O(4) quantum rotors on the tetragonal lattice

Each site of the infinite tetragonal lattice (square layers directly above one another) has a unit vector n with 4 components, whose squared angular momentum L² has levels l(l + 2). A site has 4 in-plane bonds and 2 interlayer bonds.
H = ½ Σ L_i² − (1/3) Σ_in-plane n_i·n_j − (1/6) Σ_interlayer n_i·n_j.
Bound the ground-state energy per site, e.

Bounds are rounded outwards (lower ones down, upper ones up). Gaps come from the printed bounds.

Write the coupling as −(5/6)n·γn, where the matrix γ has 0.2 on in-plane bonds and 0.1 on interlayer bonds. Then −1 ≤ γ ≤ 1, and dropping L² gives e ≥ −5/6. Next give each bond the share |γ_ij| of its ends' kinetic energy. Its ground state is rotation invariant, and there it is |γ_ij| times the pendulum L² − (5/3) cos θ, with cos θ = n_i·n_j, which is tridiagonal on the zonal harmonics C_l, since cos θ C_l = ((l + 2)C_(l+1) + l C_(l−1))/(2l + 2). Its off-diagonal entries are negative, so putting any positive numbers in place of the C_l bounds it by the least ratio of a row's value to its C_l. Successive ratios C_l/C_(l−1) = 0.133, 0.068, 0.0441, 1, 1, … give at least −0.2217. The shares add up to ½ per site, so e ≥ −0.1109.

Completing a square gives L_i² ≥ div F_i − F_i² for any tangent field F_i. For a matrix B = b(γ), let F_i be the part of (Bn)_i tangent to the sphere, and s = n_i·(Bn)_i. Then L_i² ≥ 3(B_ii − s) + s² − (Bn)_i², and s² − 3s ≥ −9/4. What is left of H is a quadratic form in unit vectors, which its extreme eigenvalue bounds, so
e ≥ (3/2) tr b − 9/8 − ½ max(b² + (5/3)γ),
with the trace taken per site and the maximum over −1 ≤ γ ≤ 1. Closed walks, with steps u = 0.2 and v = 0.1, give tr γ² = 4u² + 2v² = 0.18, tr γ⁴ = 36u⁴ + 48u²v² + 6v⁴ = 0.0774 and tr γ⁶ = 400u⁶ + 1080u⁴v² + 360u²v⁴ + 20v⁶ = 0.04434, while tr γ = tr γ³ = tr γ⁵ = 0.
b = 1.653 − 0.504γ has tr b = 1.653 and b² + (5/3)γ = 2.732409 + (83/187500)γ + 0.254016γ² ≤ 2.9869, so e ≥ −0.1390.
b = 1.592 − 0.538γ − 0.12γ² has tr b = 1.5704 and b² + (5/3)γ = 2.534464 − (4343/93750)γ − 0.092636γ² + 0.12912γ³ + 0.0144γ⁴ ≤ 2.5391, so e ≥ −0.0390.
b = 1.571 − 0.53γ − 0.107γ² − 0.039γ³ has tr b = 1.55174 and b² + (5/3)γ = 2.468041 + (211/150000)γ − 0.055294γ² − 0.009118γ³ + 0.052789γ⁴ + 0.008346γ⁵ + 0.001521γ⁶ ≤ 2.4681, so e ≥ −0.0315.
The spherical model's b = √(5/3 + 0.757 − (5/3)γ) has tr b ≥ 1.53900 by Gauss quadrature, so e ≥ −0.0284.

From above, independent rotors with |ψ|² = exp(κ cos θ) have ⟨cos θ⟩ = m(κ) = I₂(κ)/I₁(κ) and energy (3/8)κm − (5/6)m². No κ that was tried goes below 0. Let h = (5/3)γn. The Jastrow state |ψ|² = exp(½β Σ n·h) has, by parts, the energy ((3/8)β − ½)⟨n·h⟩. Take β = 0.64. Given the neighbours, n·h has the mean |h|m(β|h|). As m(x)/x falls, |h| ≤ 5/3, and ⟨h²⟩ ≥ 1/2 by Griffiths' inequality, ⟨n·h⟩ ≥ 0.3m(16/15) ≥ 0.07645, and e ≤ −0.0198.

The table collects the lower bounds, by the degree of b. Gaps to −0.0198 are relative to the best trial state's |e|, 0.0198.
method | e ≥ | gap | seconds
single bonds | −0.1109 | 460% | –
degree 1 | −0.1390 | 602% | 0.002
degree 2 | −0.0390 | 97% | 0.003
degree 3 | −0.0315 | 59% | 0.004
degree 5 | −0.0286 | 44% | 0.005
degree 8 | −0.0284 | 43% | 0.01
square root | −0.0284 | 43% | 0.07
So −0.0284 ≤ e ≤ −0.0198. Second-order perturbation theory gives −(2 × 1/9 + 1/36)/12 ≈ −0.0208, which isn't excluded. Spin waves give −5/6 + 3/2 × 1.256 ≈ 1.05, above a trial state.
The structure factor S(k) averages to n² = 1 over the zone. For k ≠ 0, reflection positivity caps each component's susceptibility at 1/ε, with ε = (5/3)(1 − γ(k)), and its double commutator with H is 3/4. So S(k) ≤ ½√(12/ε), whose average is at most ½√12 × 0.873. That is 1.52, which doesn't prove long-range order.

With the coupling scaled, and the better lower bound's gap relative to the size of the upper bound:
factor | e ≥ (bonds) | e ≥ (square root) | e ≤ | state | gap
1/8 | −0.001815 | −0.000436 | −0.000325 | Jastrow | 34%
1/4 | −0.00724 | −0.00175 | −0.00129 | Jastrow | 36%
1/2 | −0.02863 | −0.00698 | −0.00514 | Jastrow | 36%
2 | −0.401 | −0.129 | −0.071 | Jastrow | 82%
4 | −1.264 | −0.692 | −0.462 | product | 50%
16 | −8.53 | −6.93 | −6.54 | product | 6.0%